Handy–Bessis bounds for a superconducting island with Josephson energy −8 cos φ − 0.2 cos 2φ + sin 3φ

A superconducting island has H = 4n² + V in units of its charging energy e²/2C, with V = −8 cos φ − 0.2 cos 2φ + sin 3φ. The phase φ has period 2π, and n = −i d/dφ counts Cooper pairs, with no cut-off. V has a local minimum of −8.61 at φ ≈ −0.252; a local maximum of 8.26 at φ ≈ 2.86. Bound the lowest level, E₀.

Bounds, including derived ones, are rounded outwards (lower ones down, upper ones up). Widths come from the printed numbers.

The lowest state has no node, so cₜ = ∫ψ cos tφ dφ and sₜ = ∫ψ sin tφ dφ are the moments of a positive measure. For a test function h, (H − E)h = R with
  R = −4h″ + (−8 cos φ − 0.2 cos 2φ + sin 3φ − E)h.
At E = E₀, ∫Rψ dφ = 0. Taking h = cos tφ and sin tφ gives
  −0.1cₜ₊₂ − 4cₜ₊₁ + [4t² − E]cₜ − 4cₜ₋₁ − 0.1cₜ₋₂ + 0.5sₜ₊₃ − 0.5sₜ₋₃ = 0
  −0.5cₜ₊₃ + 0.5cₜ₋₃ − 0.1sₜ₊₂ − 4sₜ₊₁ + [4t² − E]sₜ − 4sₜ₋₁ − 0.1sₜ₋₂ = 0
With c₀ = 1, in terms of E, c₁, s₁, c₂, s₂ and c₃,
  s₃ = E + 8c₁ + 0.2c₂
  c₄ = −0.2E − 1.6c₁ + 8.2s₁ − 2Es₁ + 0.96c₂ − 8s₂
  s₄ = 8 − 7.8c₁ + 2Ec₁ + 8c₂ − s₂ + 0.2c₃
  c₅ = −1.6 − 8E − 61.44c₁ − 0.4Ec₁ − 8s₁ − 3.2c₂ + 32.2s₂ − 2Es₂ − 0.04c₃
  s₅ = 0.2 − 0.04E + 7.68c₁ + 0.64s₁ − 0.4Es₁ − 31.808c₂ + 2Ec₂ − 1.6s₂ + 8c₃

Their Toeplitz matrix must be positive. Where that fails, some h has R > 0, which the integral above forbids at E₀. At E = −4.9,
  h = 220 + 170 cos φ − 20 sin φ + 50 cos 2φ + cos 3φ − 10 sin 3φ
  h″ = −170 cos φ + 20 sin φ − 200 cos 2φ − 9 cos 3φ + 90 sin 3φ
  R = 388 − 464.1 cos φ − 154 sin φ + 307 cos 2φ + 205 sin 2φ − 176.1 cos 3φ − 187 sin 3φ + cos 4φ + 125 sin 4φ − 0.1 cos 5φ + 26 sin 5φ + 5 cos 6φ + 0.5 sin 6φ
R is positive, with minimum 15 at φ ≈ −1.61. As h > 0 too, the local energy E + R/h exceeds E, and E₀ > −4.9 (Barta).
At E = −3.8,
  h = −72 − 90 cos φ − 4 sin φ − 20 cos 2φ + 2 sin 2φ − cos 3φ + 3 sin 3φ
  h″ = 90 cos φ + 4 sin φ + 80 cos 2φ − 8 sin 2φ + 9 cos 3φ − 27 sin 3φ
  R = 89.9 − 35.9 cos φ − 49.9 sin φ − 19.6 cos 2φ − 1.4 sin 2φ + 49.2 cos 3φ + 39.8 sin 3φ + 8 cos 4φ − 57.2 sin 4φ − 0.9 cos 5φ − 10.3 sin 5φ − 1.5 cos 6φ − 0.5 sin 6φ
R is positive, with minimum 5.5 at φ ≈ −0.950. Here h < 0, so the local energy E + R/h is below E, and E₀ < −3.8.
The table has the best bounds found as more moments are used, each with an exactly checked h. Diagonalization guides the search for E. The interval's width is relative to the first excitation energy, E₁ − E₀ ≈ 7.17.

moments up to | matrix size | E₀ | width | seconds
harmonic 4 | 5 | [−6.9, 0.3] | 1.0 | 0.03
harmonic 6 | 7 | [−4.72, −3.96] | 0.11 | 0.04
harmonic 8 | 9 | [−4.378, −4.351] | 0.0038 | 0.06
harmonic 10 | 11 | [−4.36473, −4.36391] | 1.1×10⁻⁴ | 0.08
harmonic 12 | 13 | [−4.364328, −4.364313] | 2.1×10⁻⁶ | 0.1
harmonic 14 | 15 | [−4.36432033, −4.36432017] | 2.2×10⁻⁸ | 0.2

Perturbation theory about the free island multiplies its lowest state by 1 + h₁ + h₂ + …, with
  h₁ = (1440 cos φ + 9 cos 2φ − 20 sin 3φ)/720
Its partial sums, of the terms as rounded, compare with the best bounds on E₀ as follows.

order | energy term | sum | (sum − nearer bound)/(E₁ − E₀)
0 and 1 | 0 | 0 | 0.61
2 | −57709/7200 ≈ −8.02 | −8.02 | −0.51
3 | −0.3 | −8.32 | −0.55
4 | ≈ 13.98 | 5.66 | 1.4
5 | ≈ 1.51 | 7.17 | 1.6
6 | ≈ −51.41 | −44.24 | −5.6

Let E* be the lowest level for V = −4 cos φ − 0.2 cos 2φ + sin 3φ. With test functions h,
  R = −4h″ + (−4 cos φ − 0.2 cos 2φ + sin 3φ − E)h
  −0.1cₜ₊₂ − 2cₜ₊₁ + [4t² − E]cₜ − 2cₜ₋₁ − 0.1cₜ₋₂ + 0.5sₜ₊₃ − 0.5sₜ₋₃ = 0
  −0.5cₜ₊₃ + 0.5cₜ₋₃ − 0.1sₜ₊₂ − 2sₜ₊₁ + [4t² − E]sₜ − 2sₜ₋₁ − 0.1sₜ₋₂ = 0
  s₃ = E + 4c₁ + 0.2c₂
  c₄ = −0.2E − 0.8c₁ + 8.2s₁ − 2Es₁ + 0.96c₂ − 4s₂
  s₄ = 4 − 7.8c₁ + 2Ec₁ + 4c₂ − s₂ + 0.2c₃
At E = −3.4,
  h = 1.7 + cos φ
  h″ = −cos φ
  R = 3.78 + 0.5 cos φ − 2.34 cos 2φ + 0.5 sin 2φ − 0.1 cos 3φ + 1.7 sin 3φ + 0.5 sin 4φ
R is positive, with minimum 0.12 at φ ≈ −0.368. Also h > 0, so E* > −3.4.
At E = −1,
  h = −1660 − 1400 cos φ − 100 sin φ − 200 cos 2φ + 50 sin 2φ − cos 3φ + 40 sin 3φ
  h″ = 1400 cos φ + 100 sin φ + 800 cos 2φ − 200 sin 2φ + 9 cos 3φ − 360 sin 3φ
  R = 1180 + 205.1 cos φ − 714 sin φ − 316 cos 2φ + 270 sin 2φ + 503 cos 3φ − 270 sin 3φ + 72 cos 4φ − 785 sin 4φ − 24.9 cos 5φ − 104 sin 5φ − 20 cos 6φ − 0.5 sin 6φ
R is positive, with minimum 74 at φ ≈ 0.494. Here h < 0, so the local energy E + R/h is below E, and E* < −1.
Moments up to harmonic 14 put E* in [−1.56762854, −1.56762840], and E* − E₀ in [2.79669163, 2.79669193].